BH⁵⁺ at a bond length of 1.5: bounding the mean distance from the nucleus of charge 1 from both sides by a moment bootstrap

An electron moves around two fixed nuclei on the z axis: A, of charge 5, at z = −0.75, and B, of charge 1, at z = 0.75. The boron nucleus is A, not B. The electron's distances are a from A and b from B. E is the ground-state energy. In atomic units, without the constant Coulomb energy between A and B,
  H = −∇²/2 + V, with V = −5/a − 1/b.
Take it as known from a trial state that E ≤ −13.1674. The trial state's other means are not bounds, however. The task is to bound the mean distance from the nucleus of charge 1 in the exact state, without a basis set.

Use the prolate spheroidal coordinates λ = 2(a + b)/3 and μ = 2(a − b)/3, and let p = λ² − μ², so that λ ≥ 1, −1 ≤ μ ≤ 1 and V = 16μ/(3p) − 8λ/p. The lowest state is unique and has no nodes, so it is a function of λ and μ. With Δ = ∇²,
  |∇λ|² = 16(λ² − 1)/(9p), |∇μ|² = 16(1 − μ²)/(9p), ∇λ·∇μ = 0, Δλ = 32λ/(9p), Δμ = −32μ/(9p).
The quantity to bound is the mean of O = 3λ/4 − 3μ/4. In the trial state, which comes from a large variational calculation, this mean is about 1.523 (computed).

Let ψ be the lowest state, ⟨X⟩ the mean of X with weight |ψ|², and g = ∇ ln ψ. For any function f, ⟨f(H − E)⟩ = 0, which after integrating by parts reads
  ⟨f|g|²/2 + f(V − E) − Δf/4⟩ = 0.
For any vector field Y, integrating by parts gives
  ⟨Y·g + div Y/2⟩ = 0,
where div(h∇v) = ∇h·∇v + hΔv. Here Y and ∇f must stay bounded near the charges, have no jumps, and grow at most like a power, so that no boundary term is left. The bootstrap keeps a few of these identities, forgets that they come from a wave function, and allows any probability distribution of the configuration and of g that satisfies them. The bound is the most extreme mean of any allowed distribution. An identity that this distribution already satisfies can't improve it alone. One that it violates may not either, if other distributions tie with it. To prove a bound, add the identities with multipliers, so that f and Y become sums. Completing the square in g gives
  ⟨f(V − E) − Δf/4 + div Y/2 − |Y|²/(2f)⟩ ≤ 0, provided that f ≥ 0.
As f ≥ 0, this stays true with E raised to −13.1674. Call the function in these brackets U. Then if O + U ≥ C everywhere, ⟨O⟩ ≥ C, and if O − U ≤ C everywhere, ⟨O⟩ ≤ C. “Proved” means that this was verified rigorously for all configurations by Bernstein subdivision. Proved bounds are rounded outwards. Limits are for ε → 0⁺, and a vanishing probability can still add to a mean that is large there. The distributions are rounded, so they meet even the kept identities only to within about 3% of their terms.

Each round scans a list of 26 simple identities for single additions, taking each f with its matching Y. It also looks for groups, by adding all the identities up to some degree and, if they gain, dropping the least useful in turn. It sets aside additions that gain too little, are numerically doubtful, or would bring more than 6 new identities or 14 in all. Of the rest it keeps the one with the largest estimate of ln(old gap/new gap)/(n + 1), even if another has a better bound. Here n is the number of identities added, and the gap is to the trial state's mean of O. Any other additions shown are picked afterwards, and only if their bounds are worse and don't nearly tie. The tests on the distributions also come afterwards, and play no part in the choice.

First the lower bound. Start with (1) and (2):
  (1) f = 1: ⟨|g|²⟩/2 + 16⟨μ/p⟩/3 − 8⟨λ/p⟩ − E = 0.
  (2) Y = ∇λ: ⟨∇λ·g⟩ + 16⟨λ/p⟩/9 = 0.
With f = 0.002 and Y = 0.02∇λ, ⟨O⟩ ≥ 0.06 is proved.

Round 1. Some of the candidate identities:
  (3) Y = μ∇λ: ⟨μ∇λ·g⟩ + 16⟨λμ/p⟩/9 = 0.
  (4) Y = μ∇μ: ⟨μ∇μ·g⟩ + 8⟨1/p⟩/9 − 8⟨μ²/p⟩/3 = 0.
  (5) f = λ²: ⟨λ²|g|²⟩/2 + 8⟨1/p⟩/9 − 8⟨λ²/p⟩/3 − 8⟨λ³/p⟩ + 16⟨λ²μ/p⟩/3 − E⟨λ²⟩ = 0.
  (6) Y = λ²∇λ: ⟨λ²∇λ·g⟩ + 32⟨λ³/p⟩/9 − 16⟨λ/p⟩/9 = 0.
  (7) f = λ: ⟨λ|g|²⟩/2 − 8⟨λ/p⟩/9 − 8⟨λ²/p⟩ + 16⟨λμ/p⟩/3 − E⟨λ⟩ = 0.
  (8) Y = λ∇λ: ⟨λ∇λ·g⟩ + 8⟨λ²/p⟩/3 − 8⟨1/p⟩/9 = 0.
  (9) Y = ∇μ: ⟨∇μ·g⟩ − 16⟨μ/p⟩/9 = 0.
Adding identities to those kept so far would give (computed):
  (3) and (4): ⟨O⟩ ≥ 1.33
  (3): ⟨O⟩ ≥ 0.47
  (5) and (6): ⟨O⟩ ≥ 0.13
  (4): ⟨O⟩ ≥ 1.12
  (7) and (8): ⟨O⟩ ≥ 0.15
  (9): no gain (meaning under about 1% of what is left to gain)
Keep (3) and (4). With f = 0.113 and Y = (0.39 − 0.1μ)∇λ − 0.4μ∇μ, ⟨O⟩ ≥ 1.325 is proved.
The allowed distribution with the smallest ⟨O⟩ is about this one (computed), which no wave function has:
  probability 0.83 at λ = 1.125, μ = −0.89 (0.18 from A), with g = −4.24∇λ − 3.15∇μ
  probability 0.17 at λ = 1.2, μ = 0.6 (0.45 from B), with g = −2.92∇λ + 2.12∇μ

Round 2. Some of the candidate identities, tested on this distribution with E = −13.1674:
  (10) Y = λ∇μ: ⟨λ∇μ·g⟩ − 16⟨λμ/p⟩/9 = 0.
    Here the left side is −1.84 + 2.92 ≈ 1.08.
  (9) as above.
    Here the left side is −1.66 + 2.61 ≈ 0.95.
Adding identities to those kept so far would give (computed):
  (10): ⟨O⟩ ≥ 1.401
  (9): ⟨O⟩ ≥ 1.407
Keep (9). With f = 0.132 and Y = (0.42 − 0.14μ)∇λ + (0.24 − 0.24μ)∇μ, ⟨O⟩ ≥ 1.403 is proved.
The allowed distribution with the smallest ⟨O⟩ is about this one (computed), which no wave function has:
  probability 0.929 at λ = 1.13, μ = −0.87 (0.20 from A), with g = −4.1∇λ − 3.4∇μ
  probability 0.071 at λ = 1.27, μ = 1 (on the axis, 0.20 from B), with g = −2.12∇λ

Round 3. Some of the candidate identities, tested on this distribution with E = −13.1674:
  (11) Y = μ²∇μ: ⟨μ²∇μ·g⟩ + 16⟨μ/p⟩/9 − 32⟨μ³/p⟩/9 = 0.
    Here the left side is −1.99 − 2.56 + 3.77 ≈ −0.78.
  (10) as above.
    Here the left side is −2.97 + 2.86 ≈ −0.11.
  (12) Y = μ²∇λ: ⟨μ²∇λ·g⟩ + 16⟨λμ²/p⟩/9 = 0.
    Here the left side is −3.00 + 2.98 ≈ −0.02.
  (7) as above.
    Here the left side is 13.8 − 1.9 − 19.7 − 8.6 + 15.0 ≈ −1.4.
  (8) as above.
    Here the left side is −4.41 + 6.58 − 1.69 ≈ 0.48.
  (13) f = λμ: ⟨λμ|g|²⟩/2 + 16⟨λμ²/p⟩/3 − 8⟨λ²μ/p⟩ − E⟨λμ⟩ = 0.
    Here the left side is −11.3 + 8.9 + 14.4 − 10.8 ≈ 1.2.
  (14) Y = λμ∇λ: ⟨λμ∇λ·g⟩ + 8⟨λ²μ/p⟩/3 − 8⟨μ/p⟩/9 = 0.
    Here the left side is 3.20 − 4.79 + 1.28 ≈ −0.31.
Adding identities to those kept so far would give (computed):
  (11): ⟨O⟩ ≥ 1.442
  (10): ⟨O⟩ ≥ 1.410
  (12): no gain
  (7) and (8): ⟨O⟩ ≥ 1.434
  (13) and (14): no gain
Keep (11). With f = 0.2316 and Y = (0.83 − 0.09μ)∇λ + (0.6 − 0.34μ − 0.1μ²)∇μ, ⟨O⟩ ≥ 1.438 is proved.
The allowed distribution with the smallest ⟨O⟩ is about this one (computed), which no wave function has:
  probability 0.681 at λ = 1.101, μ = −0.75 (0.26 from A), with g = −3.88∇λ − 3.45∇μ
  probability 0.3 at λ = 1.17, μ = −1 (on the axis, 0.13 from A), with g = −3.97∇λ − 3.63∇μ
  probability 0.019 at λ = 1.5, μ = 1 (on the axis, 0.38 from B), with g = −3.2∇λ − 0.69∇μ

Round 4. Some of the candidate identities, tested on this distribution with E = −13.1674:
  (15) f = μ²: ⟨μ²|g|²⟩/2 − 8⟨1/p⟩/9 + 8⟨μ²/p⟩/3 − 8⟨λμ²/p⟩ + 16⟨μ³/p⟩/3 − E⟨μ²⟩ = 0.
    Here the left side is 8.8 − 1.7 + 3.8 − 13.0 − 6.6 + 9.2 ≈ 0.5.
  (12) as above.
    Here the left side is −3.09 + 2.89 ≈ −0.20.
  (7) as above.
    Here the left side is 13.8 − 1.9 − 19.3 − 9.6 + 14.9 ≈ −2.1.
  (8) as above.
    Here the left side is −4.33 + 6.45 − 1.67 ≈ 0.45.
  (16) f = μ: ⟨μ|g|²⟩/2 + 8⟨μ/p⟩/9 − 8⟨λμ/p⟩ + 16⟨μ²/p⟩/3 − E⟨μ⟩ = 0.
    Here the left side is −9.9 − 1.4 + 14.4 + 7.6 − 10.4 ≈ 0.3.
  (10) as above.
    Here the left side is −3.10 + 3.19 ≈ 0.09.
Adding identities to those kept so far would give (computed):
  (12) and (15): ⟨O⟩ ≥ 1.455
  (16): ⟨O⟩ ≥ 1.444
  (10): ⟨O⟩ ≥ 1.447
  (7), (8) and (10): ⟨O⟩ ≥ 1.488
Keep (7), (8) and (10). Leaving one of them out would give, for example (computed):
  (7) and (8) alone: ⟨O⟩ ≥ 1.457
  (7) and (10) alone: ⟨O⟩ ≥ 1.447
With f = 0.2193 + 0.0693λ and Y = (0.66 + 0.36λ − 0.15μ)∇λ + (0.4 + 0.4λ − 0.33μ − 0.1μ²)∇μ, ⟨O⟩ ≥ 1.487 is proved.

Now the upper bound. Start with (1) and (2).
No bound is found with these alone, so the search first adds (4) and (7).
With f = 0.057λ − 0.025 and Y = 0.15∇λ − 0.2μ∇μ, ⟨O⟩ ≤ 1.706 is proved.
The allowed distribution with the largest ⟨O⟩ is about this one (computed), which no wave function has:
  probability 0.57 at λ = 1.088, μ = −0.88 (0.16 from A), with g = −4.05∇λ − 4.75∇μ
  probability 0.43 at λ = 1.45, μ = −1 (on the axis, 0.34 from A), with g = −2.6∇λ − 3.47∇μ
  probability 0.099ε at λ = 1/ε + 1, μ = 0 (far away, in the midplane), with g = 0

Round 1. Some of the candidate identities, tested on this distribution with E = −13.1674:
  (10) as above.
    Here the left side is −2.89 + 3.38 ≈ 0.49.
  (16) as above.
    Here the left side is −11.4 − 1.4 + 15.2 + 7.8 − 12.3 ≈ −2.1.
  (8) as above.
    Here the left side is −4.89 + 6.58 − 1.58 ≈ 0.11.
  (9) as above.
    Here the left side is −2.65 + 2.87 ≈ 0.22.
  (3) as above.
    Here the left side is 3.61 − 3.38 ≈ 0.23.
Adding identities to those kept so far would give (computed):
  (10): ⟨O⟩ ≤ 1.654
  (8): ⟨O⟩ ≤ 1.700
  (8), (10) and (16): ⟨O⟩ ≤ 1.573
  (9): ⟨O⟩ ≤ 1.664
  (3): ⟨O⟩ ≤ 1.695
Keep (8), (10) and (16). Leaving one of them out would give, for example (computed):
  (8) and (16) alone: ⟨O⟩ ≤ 1.668
  (10) and (16) alone: ⟨O⟩ ≤ 1.618
With f = −0.0427 + 0.1115λ − 0.025μ and Y = (0.076 + 0.3λ)∇λ + (0.3λ − 0.086μ)∇μ, ⟨O⟩ ≤ 1.575 is proved.
The allowed distribution with the largest ⟨O⟩ is about this one (computed), which no wave function has:
  probability 0.671 at λ = 1.129, μ = −0.89 (0.18 from A), with g = −3.93∇λ − 3.94∇μ
  probability 0.31 at λ = 1.146, μ = −0.89 (0.19 from A), with g = −3.91∇λ − 3.92∇μ
  probability 0.019 at λ = 1.08, μ = 1 (on the axis, 0.060 from B), with g = −7.59∇λ − 4.51∇μ
  probability 0.11ε at λ = 1/ε + 1, μ = 0 (far away, in the midplane), with g = −2.69∇λ − 2.69∇μ

Round 2. Some of the candidate identities, tested on this distribution with E = −13.1674:
  (11) as above.
    Here the left side is −2.29 − 2.94 + 4.57 ≈ −0.66.
  (12) as above.
    Here the left side is −3.40 + 3.39 ≈ −0.01.
  (9) as above.
    Here the left side is −2.89 + 2.94 ≈ 0.05.
  (3) as above.
    Here the left side is 3.27 − 3.34 ≈ −0.07.
Adding identities to those kept so far would give (computed):
  (11): ⟨O⟩ ≤ 1.540
  (12): no gain
  (9): ⟨O⟩ ≤ 1.571
  (3): ⟨O⟩ ≤ 1.565
Keep (11). With f = −0.0381 + 0.1539λ − 0.027μ and Y = (0.106 + 0.47λ)∇λ + (0.5λ − 0.12μ − 0.06μ²)∇μ, ⟨O⟩ ≤ 1.5409 is proved.
The allowed distribution with the largest ⟨O⟩ is about this one (computed), which no wave function has:
  probability 0.756 at λ = 1.134, μ = −0.78 (0.27 from A), with g = −4.06∇λ − 3.96∇μ
  probability 0.24 at λ = 1.13, μ = −1 (on the axis, 0.098 from A), with g = −3.91∇λ − 3.84∇μ
  probability 0.004 at λ = 1.14, μ = 1 (on the axis, 0.11 from B), with g = −5.82∇λ − 3.53∇μ
  probability 0.093ε at λ = 1/ε + 1, μ = 0 (far away, in the midplane), with g = −3.05∇λ − 3.25∇μ

Round 3. Some of the candidate identities, tested on this distribution with E = −13.1674:
  (17) Y = λμ∇μ: ⟨λμ∇μ·g⟩ + 8⟨λ/p⟩/9 − 8⟨λμ²/p⟩/3 = 0.
    Here the left side is 2.72 + 2.01 − 4.71 ≈ 0.02.
  (14) as above.
    Here the left side is 3.87 − 5.89 + 1.53 ≈ −0.49.
  (13) as above.
    Here the left side is −13.1 + 9.4 + 17.7 − 12.3 ≈ 1.7.
  (9) as above.
    Here the left side is −3.08 + 3.06 ≈ −0.02.
  (3) as above.
    Here the left side is 3.42 − 3.47 ≈ −0.05.
Adding identities to those kept so far would give (computed):
  (17): no gain
  (14): no gain
  (13) and (14): ⟨O⟩ ≤ 1.5365
  (9): ⟨O⟩ ≤ 1.5401
  (3): ⟨O⟩ ≤ 1.5351
Keep (3). With f = −0.02277 + 0.15641λ − 0.1μ and Y = (0.141 + 0.48λ − 0.3μ)∇λ + (0.54λ − 0.367μ − 0.047μ²)∇μ, ⟨O⟩ ≤ 1.5355 is proved.
The allowed distribution with the largest ⟨O⟩ is about this one (computed), which no wave function has:
  probability 0.76 at λ = 1.136, μ = −0.77 (0.27 from A), with g = −3.96∇λ − 3.74∇μ
  probability 0.24 at λ = 1.136, μ = −1 (on the axis, 0.10 from A), with g = −3.87∇λ − 3.66∇μ
  probability 0.09ε at λ = 1/ε + 1, μ = 0 (far away, in the midplane), with g = −3.07∇λ − 3.45∇μ

Round 4. Some of the candidate identities, tested on this distribution with E = −13.1674:
  (18) Y = μ³∇λ: ⟨μ³∇λ·g⟩ + 16⟨λμ³/p⟩/9 = 0.
    Here the left side is 2.67 − 2.67 ≈ 0.00.
  (19) f = μ³: ⟨μ³|g|²⟩/2 − 8⟨μ/p⟩/3 + 16⟨μ³/p⟩/3 − 8⟨λμ³/p⟩ + 16⟨μ⁴/p⟩/3 − E⟨μ³⟩ = 0.
    Here the left side is −7.7 + 4.4 − 7.1 + 12.0 + 6.4 − 7.7 ≈ 0.3.
  (13) as above.
    Here the left side is −12.3 + 8.9 + 17.2 − 12.3 ≈ 1.5.
  (14) as above.
    Here the left side is 3.82 − 5.73 + 1.48 ≈ −0.43.
  (17) as above.
    Here the left side is 2.58 + 1.93 − 4.46 ≈ 0.05.
  (9) as above.
    Here the left side is −2.95 + 2.96 ≈ 0.01.
Adding identities to those kept so far would give (computed):
  (18): no gain
  (18) and (19): ⟨O⟩ ≤ 1.5314
  (13) and (14): ⟨O⟩ ≤ 1.5343
  (17): no gain
  (9): no gain
Keep (18) and (19). With f = −0.01218 + 0.1615λ − 0.13μ + 0.007μ³ and Y = (0.1743 + 0.5λ − 0.4μ − 0.0009μ³)∇λ + (0.6λ − 0.455μ − 0.06μ²)∇μ, ⟨O⟩ ≤ 1.5318 is proved.

Together, 1.487 ≤ ⟨O⟩ ≤ 1.5318.